Weighted cluster bounds for the t–J–V model on the simple cubic lattice at n = 5/8

Spin-½ electrons move on an infinite three-dimensional lattice, and the operators c are projected so that no site is doubly occupied. The bond vectors, in the lattice basis, are (1,0,0), (0,1,0), (0,0,1). Each site has six bonds.

  H = Σ_bonds [−t T_ij + V n_i n_j + J(S_i·S_j − (1/4) n_i n_j)],

with T_ij = Σ_σ (c†_iσ c_jσ + h.c.), n_i = n_i↑ + n_i↓ and S_i the spin at i. Here t = 1, V = 3 and J = 1. There are n = 5/8 electrons per site, and e is the ground-state energy per site. How well do clusters of 2 to 10 sites bound e from below?

Bounds are rounded outwards (lower ones down, upper ones up), and a tiny safety margin can shift even round values. Unless stated otherwise, gaps and percentages come from the printed numbers.

Single bonds. First write H as a sum of two-site operators h.
  3 per cell: h = −T_12 + S_1·S_2 + 2.75 n_1 n_2. With N = 0 to 2 electrons the lowest levels are 0, −1 and 2.
A bond holds N = 5/4 on average, and the cheapest mixture has N = 1 and 2, with weights 3/4 and 1/4, so e ≥ 3 × [3/4 × (−1) + 1/4 × (2)] = −0.7500.

Upper bounds come from trial states. Uncorrelated sites, filled at random, have energy 825/256. A Fermi sea with one fixed spin direction on each site in a doubled cell (a net spin of 0.19 per site, densities that differ by up to 0.75 on equivalent sites) gives e ≤ 1.8751. Separate rods holding 2/3 of the bonds, in matrix-product states of bond dimension 50, give e ≤ 1.9500. Large domains of trial states with densities 1/2 and 1 give e ≤ 1.7486. A gap is the distance from a lower bound to 1.7486, relative to the energy 825/256 − 1.7486 ≈ 1.4741 gained over the uncorrelated sites.

Anderson's clusters. Averaging a ground state over the lattice's symmetries keeps its energy and gives equivalent terms equal means. So if a cluster operator h has the same total coefficient, for each type of term, as one cell of H − μ Σ n_i, then e − 0.625μ = ⟨h⟩, which is at least the lowest level λ of h over all sectors of particle number and Sᶻ. Each bound has its own best μ, and a cluster's means refer to a mixture of the lowest states of h with the right density. The table gives the lower bound on e when each total is shared equally, and when the shares are optimized. Sites are named by position, so 100 is the site at (1,0,0).
row | sites | shape | bonds | largest sector | equal weights | optimized | gap | seconds
(a) | 000 001 010 | path | 2 | 6 | −1.2260 | −0.4574 | 150% | <0.1
(b) | 000 001 010 011 | 4-ring | 4 | 12 | 0.4489 | 0.4489 | 88% | <0.1
(c) | 000 001 010 100 | star | 3 | 12 | −0.8908 | 0.2323 | 103% | <0.1
(d) | 000 001 010 011 100 | 4-ring, one dangling site | 5 | 30 | −0.4643 | 0.4991 | 85% | 0.1
(e) | 001 010 011 012 021 | star | 4 | 30 | −0.7510 | 0.5677 | 80% | <0.1
(f) | 000 001 010 011 100 101 | two 4-rings | 7 | 90 | 0.2577 | 0.6911 | 72% | 0.2
(g) | 001 010 011 012 021 111 | star | 5 | 90 | −0.6615 | 0.7986 | 64% | 0.1
(h) | 000 001 010 011 100 101 110 | three 4-rings | 9 | 210 | 0.2891 | 0.8301 | 62% | 0.3
(i) | 011 101 110 111 112 121 211 | star | 6 | 210 | −0.6031 | 0.9395 | 55% | 0.2
(j) | 000 001 010 011 100 101 110 111 | six 4-rings | 12 | 560 | 0.9405 | 0.9405 | 55% | 0.2
(k) | 011 012 101 110 111 112 121 211 | 4-ring, four dangling sites | 8 | 560 | −0.7357 | 0.9920 | 51% | 0.7
(l) | 000 001 002 010 011 100 101 110 111 | six 4-rings, one dangling site | 13 | 1680 | 0.4427 | 0.9703 | 53% | 1
(m) | 010 011 012 101 110 111 112 121 211 | two 4-rings, three dangling sites | 10 | 1680 | −0.7018 | 1.0283 | 49% | 2
(n) | 000 001 002 010 011 012 100 101 110 111 | seven 4-rings | 15 | 4200 | 0.6016 | 1.0142 | 50% | 4
(o) | 010 011 012 021 101 110 111 112 121 211 | three 4-rings, two dangling sites | 12 | 4200 | −0.4211 | 1.0622 | 47% | 5
With equal weights (d), (e), (f), (g), (h), (i), (k), (l), (m), (n) and (o) each lose to some smaller cluster. Optimized, (k) with 8 sites beats every equal-weight row. At equal size, optimized (e) beats (d), (g) beats (f), (i) beats (h), (k) beats (j), (m) beats (l) and (o) beats (n) despite having fewer bonds.

Number the sites as listed, from 1. Row (a) has bonds 12 13. Its optimized weights, at μ = 10.4, round to
  h = −3(T_12 + T_13)/2 + 3(S_1·S_2 + S_1·S_3)/2 + 8.25(n_1 n_2 + n_1 n_3)/2 − 6.01 n_1 − 4.39(n_2 + n_3)/2.
With 0, 1, 2, … electrons the lowest levels are about 0.00, −6.955, −6.958, −3.65. The proved minimum gives e ≥ −6.9577 + 10.4 × 0.625 = −0.4577. A separate certificate, not shown, has less rounded coefficients, and its own minimum over all particle numbers gives −0.4574.

Row (f) has bonds 12 13 15 24 26 34 56. Its optimized weights, at μ = 14.03, round to
  h = −0.82 T_12 − 1.42(T_13 + T_15 + T_24 + T_26)/4 − 0.76(T_34 + T_56)/2 + 0.82 S_1·S_2 + 1.97(S_1·S_3 + S_1·S_5 + S_2·S_4 + S_2·S_6)/4 + 0.21(S_3·S_4 + S_5·S_6)/2 + 1.17 n_1 n_2 + 5.6(n_1 n_3 + n_1 n_5 + n_2 n_4 + n_2 n_6)/4 + 1.48(n_3 n_4 + n_5 n_6)/2 − 6.76(n_1 + n_2)/2 − 7.27(n_3 + n_4 + n_5 + n_6)/4.
The levels are about 0.00, −4.32, −6.79, −8.077, −8.080, −7.82, −7.04. The proved minimum gives e ≥ −8.0801 + 14.03 × 0.625 ≥ 0.6886. A separate certificate with less rounded coefficients gives 0.6911.

Row (g) has bonds 13 23 34 35 36. Its optimized weights, at μ = 13.72, round to
  h = −3(T_13 + T_23 + T_34 + T_35 + T_36)/5 + 3(S_1·S_3 + S_2·S_3 + S_3·S_4 + S_3·S_5 + S_3·S_6)/5 + 8.25(n_1 n_3 + n_2 n_3 + n_3 n_4 + n_3 n_5 + n_3 n_6)/5 − 6.63(n_1 + n_2 + n_4 + n_5 + n_6)/5 − 7.09 n_3.
The levels are about 0.00, −7.39, −7.778, −7.61, −7.54, −7.775, −6.52. The proved minimum gives e ≥ −7.7779 + 13.72 × 0.625 = 0.7971. A separate certificate with less rounded coefficients gives 0.7986.

Row (m) has bonds 12 15 23 26 37 46 56 67 68 69. In its certificate, at μ = 14.05, h is the sum over rows of the coefficient times the average of the operators.
operators | equal share | mean at equal shares (uncertified) | optimized coefficient, rounded
T_ij, total −3:
  T_12, T_23 | 1/5 | 0.50 | −0.29
  T_15, T_37 | 1/5 | 0.70 | −0.27
  T_26 | 1/10 | 0.14 | −0.48
  T_46, T_68, T_69 | 3/10 | 0.19 | −1.15
  T_56, T_67 | 1/5 | 0.15 | −0.81
S_i·S_j, total 3:
  S_1·S_2, S_2·S_3 | 1/5 | −0.04 | 0.09
  S_1·S_5, S_3·S_7 | 1/5 | −0.04 | 0.04
  S_2·S_6 | 1/10 | −0.003 | 0.66
  S_4·S_6, S_6·S_8, S_6·S_9 | 3/10 | −0.01 | 1.2
  S_5·S_6, S_6·S_7 | 1/5 | −0.003 | 1.01
n_i n_j, total 8.25:
  n_1 n_2, n_2 n_3 | 1/5 | 0.07 | 0.92
  n_1 n_5, n_3 n_7 | 1/5 | 0.07 | 0.75
  n_2 n_6 | 1/10 | 0.02 | 1.72
  n_4 n_6, n_6 n_8, n_6 n_9 | 3/10 | 0.04 | 2.08
  n_5 n_6, n_6 n_7 | 1/5 | 0.02 | 2.78
n_i, total −14.05:
  n_1, n_3 | 2/9 | 0.32 | −1.59
  n_2 | 1/9 | 0.58 | −2.3
  n_4, n_8, n_9 | 1/3 | 0.99 | −1.6
  n_5, n_7 | 2/9 | 0.69 | −3.03
  n_6 | 1/9 | 0.05 | −5.53
The levels are about 0.00, −5.76, −6.97, −7.56, −7.754, −7.748, −7.753, −7.753, −7.68, −6.81. The proved minimum gives e ≥ −7.7537 + 14.05 × 0.625 ≥ 1.0275. A separate certificate with less rounded coefficients gives 1.0283. Equal weights let ⟨n_4⟩ exceed ⟨n_6⟩ by 0.94, and the optimum brings both to about 0.63.

Reweighting (m) gains 1.7301, or 71% of its gap at equal weights. By the unrounded bounds of separate runs, reweighting only n_i gives 87% of that gain, only T_ij gives 16%, only n_i n_j gives 3% and only S_i·S_j gives 3%. Reweighting all but n_i gives 20%, all but T_ij gives 96%, all but n_i n_j gives 98% and all but S_i·S_j gives 97%.

The gap 0.7203 of (m) splits among the terms of H by the difference of their uncertified means:
term | coefficient per site | mean in the bound | in the best trial state | part of the gap
T_ij | −3 | 0.3543 | 0.0919 | 0.787
S_i·S_j | 3 | −0.0817 | −0.0532 | 0.086
n_i n_j | 8.25 | 0.2832 | 0.2647 | −0.153

Result: 1.0622 ≤ e ≤ 1.7486, a gap of 47%. The lower bound comes from row (o), by a separate certificate that is not shown. The best single-domain mean-field energy found, 1.8751, is too high by 0.1265 to 0.8129.